Finite-size gap criteria for a 4-state chain with a matrix-product ground state

On an infinite chain with the states |0⟩, |1⟩, |2⟩, |3⟩, Ω has amplitudes ⋯A(s₁)A(s₂)⋯, where
A(0) = [[0,2], [−1,1]]
A(1) = [[0,0], [0,2]]
A(2) = [[1,0], [1,−1]]
A(3) = [[2,0], [1,1]]
In H = Σhᵢ, each h projects 2 adjacent sites on the kernel of their density matrix in Ω. Bound the bulk gap Δ.

All bounds are rounded outwards (lower ones down, upper ones up). The percentage width comes from the printed bounds, as does the percentage after “at least”, which is rounded down.

The entries of A(s₁)A(s₂) give the 2-site states that occur in Ω:
(1,1): −2|00⟩ + 2|02⟩ + 2|03⟩ + |22⟩ + 2|23⟩ + 2|32⟩ + 4|33⟩
(1,2): 2|00⟩ + 4|01⟩ − 2|02⟩ + 2|03⟩ + 2|20⟩ + 4|30⟩
(2,1): −|00⟩ − |03⟩ − 2|10⟩ + 2|12⟩ + 2|13⟩ + |20⟩ + |23⟩ − |30⟩ + 2|32⟩ + 3|33⟩
(2,2): −|00⟩ + 2|01⟩ − |02⟩ + |03⟩ + 2|10⟩ + 4|11⟩ − 2|12⟩ + 2|13⟩ + |20⟩ − 2|21⟩ + |22⟩ − |23⟩ + 3|30⟩ + 2|31⟩ − |32⟩ + |33⟩
They span 4 of 16 dimensions. Products of length 1 span all 2×2 matrices and 2 sites have exactly 4 zero-energy states. So on any longer stretch those differ only by their end indices, and Ω is the infinite chain's only one. The range of h is the orthogonal complement, spanned by these vectors:
|10⟩ + |12⟩
|21⟩ + |31⟩
|10⟩ − |11⟩ + |13⟩
|11⟩ + |21⟩ − |31⟩
|00⟩ − |01⟩ + |03⟩ + |13⟩
|00⟩ − |20⟩ − |23⟩ + |33⟩
|03⟩ + |20⟩ − |23⟩ − |30⟩
|00⟩ + |02⟩ + |13⟩ + |23⟩ − |32⟩
|00⟩ + |02⟩ − |21⟩ − |23⟩ + |32⟩
|01⟩ − |02⟩ + |10⟩ − |20⟩ − |30⟩ + |32⟩
|02⟩ + |03⟩ + |12⟩ + |13⟩ + |21⟩ − |23⟩ − |32⟩
|00⟩ − |10⟩ − |20⟩ + 2|22⟩ + |31⟩

H² is H plus anticommutators, and only those of overlapping terms can be negative. Projectors obey {h₁,h₂} ≥ −c(h₁ + h₂), where c² is the largest eigenvalue x < 1 of h₁h₂. Its distinct blocks with such an x above 0:
On the 64 states connected to |000⟩ h₁ and h₂ have ranks 48 and 48; x = 0.205
So c ≤ 0.453: H² ≥ (1 − 2c)H gives Δ ≥ 0.094.

Finite-size criteria. Let εₘ be the least nonzero level of m consecutive terms. Here ε₄ ≥ 0.4390, so for weights wⱼ the translates of (Σwⱼhⱼ)² sum to at least ε₄(Σwⱼ)²H/4, by Cauchy–Schwarz. That sum counts the products of terms n apart with weight qₙ = Σwⱼwⱼ₊ₙ. Compared with q₁H², it lacks only products of commuting terms, which are ≥ 0, and h² = h bounds its excess.
Knabe's flat weights: w = (1, 1, 1, 1), q = (4, 3, 2, 1), so 3H² + H ≥ (4²/4)·0.4390H, and Δ ≥ 0.252.
Gosset and Mozgunov's j(m + 1 − j): w = (2, 3, 3, 2), q = (26, 21, 12, 4), so 21H² + 5H ≥ (10²/4)·0.4390H, and Δ ≥ 0.284.

The transfer map E(X) = ΣA(s)XA(s)ᵀ is [[5,0,0,4], [3,1,−2,2], [3,−2,1,2], [3,−1,−1,7]] on X₁₁,X₁₂,X₂₁,X₂₂. From (x + 1)(x − 3)²(x − 9) = 0 its top eigenvalue is λ = 9, with left eigenvector L = [[6,−1], [−1,10]] and right R = [[2,1], [1,2]]. The next in modulus is 3, so the correlation length is 0.910.

One site has density matrix [[64,12,−5,20], [12,80,−22,56], [−5,−22,30,19], [20,56,19,96]]/270. A single mode Σₓe^(ikx)(Oₓ − ⟨O⟩)Ω is orthogonal to Ω, so Δ is at most its energy f/S, where f and S are the Fourier sums over all x of ⟨O₀†HOₓ⟩ and of the connected Cₓ = ⟨O₀†Oₓ⟩. Cₓ and S come from unrounded values. The 9 best distinct bounds from the |s⟩⟨t|, with k the best multiple of π/2 or π/3 for each O:
O | ⟨O⟩ | C₀, C₁, C₂ | f | k | S | Δ ≤
|0⟩⟨1| | 2/45 | 596/2025, 68/6075, 0.0134 | 0.34732 − 0.052442 cos k | 0 | 0.35398 | 0.834
|0⟩⟨2| | −1/54 | 323/2916, −61/2916, 41/8748 | 0.150 − 0.0469 cos k | π | 0.162 | 1.22
|0⟩⟨3| | 2/27 | 0.350, 232/3645, 0.0212 | 0.415 + 0.00340 cos k | 0 | 0.541 | 0.774
|1⟩⟨0| | 2/45 | 476/2025, 68/6075, 0.0134 | 0.3142 − 0.02078 cos k | 0 | 0.2947 | 0.996
|1⟩⟨1| | 8/27 | 152/729, 32/729, 32/2187 | 0.2687 + 0.01782 cos k | 0 | 248/729 | 0.843
|1⟩⟨2| | −11/135 | 0.104, 0.00982, 77/54675 | 0.156 − 0.00495 cos k | 0 | 0.129 | 1.18
|3⟩⟨0| | 2/27 | 844/3645, 232/3645, 0.0212 | 0.279 + 0.0528 cos k | 0 | 308/729 | 0.786
|3⟩⟨2| | 19/270 | 0.106, 0.0239, 0.00849 | 0.133 + 0.0166 cos k | 0 | 0.179 | 0.836
|3⟩⟨3| | 16/45 | 464/2025, 74/2025, 0.00801 | 0.324 + 0.0155 cos k | 0 | 0.328 | 1.04
Optimizing a plane wave of one tensor B that replaces the A's on 1, 2, 3, 4 sites (12, 48, 192, 768 parameters, 5 s) gives Δ ≤ 0.373, 0.367, 0.366, 0.366 at k = 0.

The lower bounds from each length follow. A semidefinite program also finds a γ for which H² − γH splits into positive m-term pieces and positive distant products, so Δ ≥ γ.
m | largest matrix | εₘ ≥ | Knabe | Gosset–Mozgunov | unknowns in the program | γ | seconds
2 | 64 | 0.5476 | 0.0952 | 0.0952 | 78 | 0.229 | 0.07
3 | 256 | 0.4755 | 0.213 | 0.243 | 1830 | 0.355 | 5
4 | 1024 | 0.4390 | 0.252 | 0.284 | – | not run | 1

So 0.355 ≤ Δ ≤ 0.366, a width of 3.0% of the upper bound. The level ε₄ exceeds Δ by at least 19%.

Multiplying A(1) by t and rebuilding h gives these brackets, from γ on 3 terms and B on 3 sites:
t | correlation length | Δ
1/3 | 1.15 | 0.176 to 0.182
1/2 | 1.11 | 0.221 to 0.228
1 | 0.910 | 0.355 to 0.366
2 | 0.676 | 0.375 to 0.387
3 | 0.474 | 0.410 to 0.412